A Schur complement for hard-core bosons on a graph of six sites and ten bonds

The bonds ⟨ij⟩ are 1–2, 2–3, 2–4, 2–5, 3–4, 3–5, 3–6, 4–5, 4–6, 5–6. N bosons, at most one to a site, have H = Σ [V nᵢnⱼ − t(bᵢ†bⱼ + bⱼ†bᵢ)]. Enclose the lowest eigenvalue E₀ for
  (a) N = 2; t = 2 on 3–6, 4–6, 5–6 and 1 elsewhere; V = −4 on 2–3, 2–4, 2–5 and 6 elsewhere
  (b) N = 2; t = 1; V = 4
  (c) N = 2; t = 1; V = 3

Bounds, including intermediate ones, are rounded outwards (lower ones down, upper ones up). Percentages come from the rounded numbers as printed.

(a) No off-diagonal element is positive, so by Perron–Frobenius some ground state is nonnegative and has every symmetry. Up to the site permutations (3 4 5) and (3 4), the amplitudes (with their weights) are ψ₁ on 110000 (1), ψ₂ on 101000 (3), ψ₃ on 100001 (1), ψ₄ on 011000 (3), ψ₅ on 010001 (1), ψ₆ on 001100 (3), ψ₇ on 001001 (3). The weight w counts the configurations that share an amplitude. H is symmetric for the squared norm Σ wψ², and ⟨H⟩ = Σ wψ(Hψ)/Σ wψ². On the amplitudes, H acts as
  (Hψ)₁ = 6ψ₁ − 3ψ₂
  (Hψ)₂ = −ψ₁ − 2ψ₂ − 2ψ₃ − ψ₄
  (Hψ)₃ = −6ψ₂ − ψ₅
  (Hψ)₄ = −ψ₂ − 6ψ₄ − 2ψ₅ − 2ψ₆
  (Hψ)₅ = −ψ₃ − 6ψ₄ − 3ψ₇
  (Hψ)₆ = −2ψ₄ + 4ψ₆ − 4ψ₇
  (Hψ)₇ = −ψ₅ − 4ψ₆ + 4ψ₇

Single out ψ₄, which has the lowest diagonal entry. Call its index a, and write Hₐₖ for the coefficient of ψₖ in (Hψ)ₐ. The block Q of the other amplitudes has no positive off-diagonal element. So for any positive vector u, it exceeds the diagonal matrix of the ratios dₖ = (Qu)ₖ/uₖ by a sum of squares. Eliminating those amplitudes then proves H ≥ E, if E is below every dₖ and Σₖ HₐₖHₖₐ/(dₖ − E) ≤ Hₐₐ − E. With u = (1, …, 1) the ratios are 3, −5, −7, −4, 0, −1, and E = −9.09 passes:
  1/(−5 + 9.09) + 12/(−4 + 9.09) + 4/(0 + 9.09) ≤ 3.0422 ≤ −6 + 9.09 = 3.09.

With u = (2, 9, 10, 27, 7, 5) the ratios are −15/2, −40/9, −81/10, −25/27, 8/7, −7, and E = −8.31 passes:
  1/(−40/9 + 8.31) + 12/(−25/27 + 8.31) + 4/(8/7 + 8.31) ≤ 2.3070 ≤ −6 + 8.31 = 2.31.

For an upper bound, ψ = (1, 4, 4, 15, 12, 3, 2) has Hψ = (−6, −32, −36, −124, −100, −26, −16) and ⟨H⟩ = (−6 − 384 − 144 − 5580 − 1200 − 234 − 96)/(1 + 48 + 16 + 675 + 144 + 27 + 12) = −588/71 ≤ −8.2816. Second-order perturbation theory, Hₐₐ − Σₖ HₐₖHₖₐ/(Hₖₖ − Hₐₐ), gives −6 − 1/4 − 2 − 2/5 = −8.65, provably too low.

Hence −8.31 ≤ E₀ ≤ −8.2816, a gap of 0.66% of the trial energy's depth below the best unsymmetrized configuration (at −4). Numerically (uncertified) E₀ ≈ −8.2839, so the lower bound has 92% of the slack.

(b) Now
  (Hψ)₁ = 4ψ₁ − 3ψ₂
  (Hψ)₂ = −ψ₁ − 2ψ₂ − ψ₃ − ψ₄
  (Hψ)₃ = −3ψ₂ − ψ₅
  (Hψ)₄ = −ψ₂ + 2ψ₄ − ψ₅ − 2ψ₆
  (Hψ)₅ = −ψ₃ − 3ψ₄ − 3ψ₇
  (Hψ)₆ = −2ψ₄ + 2ψ₆ − 2ψ₇
  (Hψ)₇ = −ψ₅ − 2ψ₆ + 2ψ₇

Single out ψ₂. With u = (5, 12, 5, 10, 3, 3) the ratios are 4, −5/6, −6/5, −18/5, −10/3, −10/3, and E = −3.79 passes:
  3/(4 + 3.79) + 3/(−5/6 + 3.79) + 1/(−6/5 + 3.79) ≤ 1.7859 ≤ −2 + 3.79 = 1.79.

With u = (14, 35, 13, 26, 7, 7) the ratios are 4, −26/35, −14/13, −95/26, −26/7, −26/7, and E = −3.76 passes:
  3/(4 + 3.76) + 3/(−26/35 + 3.76) + 1/(−14/13 + 3.76) ≤ 1.7537 ≤ −2 + 3.76 = 1.76.

For an upper bound, ψ = (4, 11, 11, 4, 8, 2, 2) has Hψ = (−17, −41, −41, −15, −29, −8, −8) and ⟨H⟩ = (−68 − 1353 − 451 − 180 − 232 − 48 − 48)/(16 + 363 + 121 + 48 + 64 + 12 + 12) = −595/159 ≤ −3.7421. Second-order perturbation theory gives −2 − 1/2 − 3/2 − 1/4 = −4.25, provably too low.

Hence −3.76 ≤ E₀ ≤ −3.7421, a gap of 0.48% of the trial energy's depth below the best unsymmetrized configuration (at 0). Numerically E₀ ≈ −3.7438, so the lower bound has 91% of the slack.

(c) Now
  (Hψ)₁ = 3ψ₁ − 3ψ₂
  (Hψ)₂ = −ψ₁ − 2ψ₂ − ψ₃ − ψ₄
  (Hψ)₃ = −3ψ₂ − ψ₅
  (Hψ)₄ = −ψ₂ + ψ₄ − ψ₅ − 2ψ₆
  (Hψ)₅ = −ψ₃ − 3ψ₄ − 3ψ₇
  (Hψ)₆ = −2ψ₄ + ψ₆ − 2ψ₇
  (Hψ)₇ = −ψ₅ − 2ψ₆ + ψ₇

Single out ψ₂. With u = (17, 39, 21, 36, 14, 13) the ratios are 3, −12/13, −43/21, −47/12, −27/7, −51/13, and E = −3.95 passes:
  3/(3 + 3.95) + 3/(−12/13 + 3.95) + 1/(−43/21 + 3.95) ≤ 1.9485 ≤ −2 + 3.95 = 1.95.

For an upper bound, ψ = (4, 9, 9, 5, 8, 3, 3) has Hψ = (−15, −36, −35, −18, −33, −13, −11) and ⟨H⟩ = (−60 − 972 − 315 − 270 − 264 − 117 − 99)/(16 + 243 + 81 + 75 + 64 + 27 + 27) = −2097/533 ≤ −3.9343. Second-order perturbation theory gives −2 − 3/5 − 3/2 − 1/3 ≈ −4.433, provably too low.

Hence −3.95 ≤ E₀ ≤ −3.9343, a gap of 0.40% of the trial energy's depth below the best unsymmetrized configuration (at 0). Numerically E₀ ≈ −3.9387, so the lower bound has 72% of the slack.